Boundary terms in a cluster bound for the site-dependent Hubbard model on a two-dimensional net with triangles, four-rings and four sites per cell at n = 7/4

Spin-½ electrons move on an infinite two-dimensional lattice with sites A, B, C and D in each cell. Each cell's bonds, with the far end's cell offset in brackets, are of four types:
  α: A–B
  β: A–C, A–D, B–C, B–D
  γ: A–A(1,0), B–B(1,0)
  δ: A–B(1,1)
Coordination numbers are 6 for A and B, and 2 for C and D.

  H = −Σ_bonds t T_ij + Σ_sites U d_i,

with T_ij = Σ_σ (c†_iσ c_jσ + h.c.), n_i = n_i↑ + n_i↓ and d_i = n_i↑ n_i↓. Here t = 1; U = 8 on A and B; U = 0 on C and D. There are n = 7/4 electrons per site, or 7 per cell, and e is the ground-state energy per site.

Take the cluster A00 B00 C00 A10 B11, with sites numbered 1 to 5 in that order. Sites are named by position, so B10 is site B of cell (1,0). Which equalities between the means of equivalent operators raise its lower bound on e most, starting from equal weights?

Bounds are rounded outwards (lower ones down, upper ones up). Gaps and percentages come from the printed numbers.

Averaging a ground state over the lattice's symmetries keeps its energy and gives equivalent terms equal means. The equivalent sites are A ~ B and C ~ D. So if a cluster operator h has the same total coefficient, for each type of term, as one cell of H − μ Σ n_i, then 4e − 7μ = ⟨h⟩, which is at least the lowest level λ of h over all sectors of particle number and Sᶻ. Each bound has its own best μ, and a cluster's means refer to a mixture of the lowest states of h with the right density. The cluster has the bonds α 12, β 13 23, γ 14, δ 15. Equal weights give
  h = −(T_12 + T_15) − 2(T_13 + T_14 + T_23) + 4(d_1 + d_2 + d_4 + d_5) − μ[0.5(n_1 + n_2 + n_4 + n_5) + 2 n_3],
and e ≥ 1.0222 at μ ≈ 10.86. The largest sector has 100 states. Some of the means that should agree are (uncertified)
  d_1 0.296, d_2 0.741, d_4 0.420, d_5 0.713;
  T_13 0.068, T_23 −0.033;
  n_1 1.181, n_2 1.738, n_4 1.379, n_5 1.708.

Upper bounds come from trial states. Uncorrelated sites, filled at random so as to minimize just the on-site terms, have energy 2. A Hartree–Fock state in a doubled cell (local spins up to 0.20, hardly any net spin) gives e ≤ 1.5260. Separate strips holding 15/16 of the bonds, in matrix-product states of bond dimension 120, give e ≤ 1.5048. A gap is the distance from a lower bound to 1.5048, relative to the energy 2 − 1.5048 = 0.4952 gained over the uncorrelated sites.

If operators F and G are equivalent in the lattice, a multiple of F − G may be added to h, and the best one forces ⟨F⟩ = ⟨G⟩. We write X_ij = Σ_σ (c†_iσ c_jσ + h.c.) n_i,−σ. For the five types of operator whose means disagree most, among simple ones on up to three orbitals, imposing just the most violated relation gives
  n_2 n_3 − n_1 n_3, with mean 1.113: e ≥ 1.0830;
  n_3 d_2 − n_3 d_1, with mean 0.891: e ≥ 1.0718;
  n_2 d_3 − n_1 d_3, with mean 0.557: e ≥ 1.0831;
  n_2 − n_1, with mean 0.557: e ≥ 1.0829;
  d_2 d_3 − d_1 d_3, with mean 0.446: e ≥ 1.0719.
Each step below makes such trials and keeps the best, reoptimizing all coefficients. An arrow is a translation, and ~ another symmetry.
step | F | G | their sites | ⟨F⟩, ⟨G⟩ before | both after | lower bound | its rise as a share of the starting gap
1 | n_2 d_3 | n_1 d_3 | B00 C00 ~ A00 C00 | 1.735, 1.178 | 1.381 | 1.0831 | 13%
2 | n_5 | n_2 | B11 → B00 | 1.783, 1.383 | 1.500 | 1.1272 | 9.1%
3 | X_21 | X_12 | B00 A00 ~ A00 B00 | 0.812, 0.687 | 0.753 | 1.1412 | 2.9%
4 | X_51 | X_15 | B11 A00 ~ A00 B11 | 0.776, 0.703 | 0.745 | 1.1463 | 1.1%
5 | X_54 | X_45 | B11 A10 ~ A10 B11 | −0.731, −0.742 | −0.741 | 1.1464 | 0.02%
6 | n_4 d_2 | n_2 d_4 | A10 B00 ~ B00 A10 | 0.707, 0.699 | 0.707 | 1.1465 | 0.02%

Steps 1, 3, 4, 5 and 6 bring in operators that h did not contain. Rounded to three decimals, the final certificate, at μ = 10.621, adds to h
  1.1(n_2 d_3 − n_1 d_3) + 0.608(n_5 − n_2) + 0.657(X_21 − X_12) + 0.624(X_51 − X_15) + 0.09(X_54 − X_45) + 0.032(n_4 d_2 − n_2 d_4).
With 0, 1, 2, … electrons the lowest levels are about 0.00, −21.78, −43.55, −51.54, −58.69, −63.11, −67.32, −68.97, −69.761, −69.761, −68.97. The proved minimum gives e ≥ [−69.7610 + 10.621 × 7]/4 = 1.1465.

Optimizing the weights of H's terms imposes 7 relations and gives 1.1465. Whole families, with S_i the spin at i, P_ij = c†_i↑ c†_i↓ c_j↓ c_j↑ + h.c., Y_ij = Σ_σ (c†_iσ c_jσ + h.c.)(n_i,−σ − n_j,−σ)², S_ij = ½ c†_i σ c_j + h.c. (σ being the Pauli matrices) and R_kij = c†_k↑ c†_k↓ (c_i↓ c_j↑ + c_j↓ c_i↑) + h.c., add next to nothing to that. The trials were of X_ij, Y_ij, n_k T_ij, S_k·S_ij, R_kij, d_k T_ij, n_k S_i·S_j, n_i n_j, S_i·S_j, P_ij, n_i d_j, d_i d_j and d_k S_i·S_j, alone and in combination.

The gap 0.3583 of the best bound splits among the terms of H by the difference of their uncertified means:
term | coefficient per site | mean in the bound | in the best trial state | part of the gap
d_i on A and B | 4 | 0.521 | 0.513 | −0.032
T_ij on α bonds | −0.25 | 0.904 | 0.694 | 0.053
T_ij on β bonds | −1 | 0.008 | 0.028 | −0.020
T_ij on γ bonds | −0.5 | 0.952 | 0.550 | 0.201
T_ij on δ bonds | −0.25 | 0.908 | 0.284 | 0.156

Result: 1.1465 ≤ e ≤ 1.5048, a gap of 72%. The lower bound comes from step 6, as worked above. The best mean-field energy found, 1.5260, is too high by 0.0212 to 0.3795.